Onsager's bound for 45 line charges in a round harmonic trap

45 classical line charges (or point vortices) move in a plane: 25 of kind A (charge q = 1, stiffness s = 1) and 20 of kind B (charge q = 2, stiffness s = 8). A pair at distance r has the energy −qq′ ln r, and the trap gives each particle qsρ²/2, where ρ is its distance from the centre. Enclose the lowest energy E₀.

Bounds are rounded outwards (lower ones down, upper ones up). Percentage gaps come from the printed bounds.

Onsager's idea is to smear each charge over a disc of radius a. By Newton's theorem that can only lower the repulsions, and it adds the self-energy q²(1/8 − ½ ln a). The result is a charged fluid, whose energy is convex in its density, so it can't lie below the fluid's equilibrium.

The fluid. A layer that encloses the charge y balances at ρ² = y/s, and adds (y/2)(1 − ln(y/s)) per unit charge, whose integral is y²(3/8 − ¼ ln(y/s)). Stiffer kinds lie inside, with empty gaps between them.
kind | y | ρ | energy
B | 0 to 40 | 0 to 2.236 | −43.775
A | 40 to 65 | 6.325 to 8.062 | −1949.270
The total is −1993.045.

Smearing also raises a particle's trap energy by (1/4)qsa². The two costs are least at a² = q/s, when the disc has the fluid's density, and then total q²(3/8 − ½ ln a). The table uses the unrounded a.
kind | a | cost each | cost in all
A | 1 | 0.375 | 9.375
B | 0.5 | 2.88629 | 57.726
Subtracting 67.101 gives E₀ ≥ −2060.146.

The best of 300 numerical descents gives −2060.146 ≤ E₀ ≤ −2059.556. Its particles lie at these ρ:
kind | fluid | crystal | 2a | median distance to the nearest particle of any kind
A | 6.32–8.06 | 25 at 7.21 | 2.00 | 1.81
B | 0.00–2.24 | 1 at 0.001, 6 at 0.94, 13 at 1.76–1.84 | 1.00 | 0.86

Overlapping discs account for 12.5% of the gap (uncertified, from unrounded values): 25 AA pairs within 2.00, the closest at 1.81 (1.3%) and 35 BB pairs within 1.00, the closest at 0.84 (11.2%). The rest is the smeared crystal's energy above the fluid's. Relative to Σq² = 105, the gap is 0.56%. Other shapes, each at its best size, do no better:
smearing | lower bound | gap
hollow rings | −2065.22 | 5.4%
Gaussian clouds | −2062.18 | 2.5%
discs of one radius, 0.552 | −2063.65 | 3.9%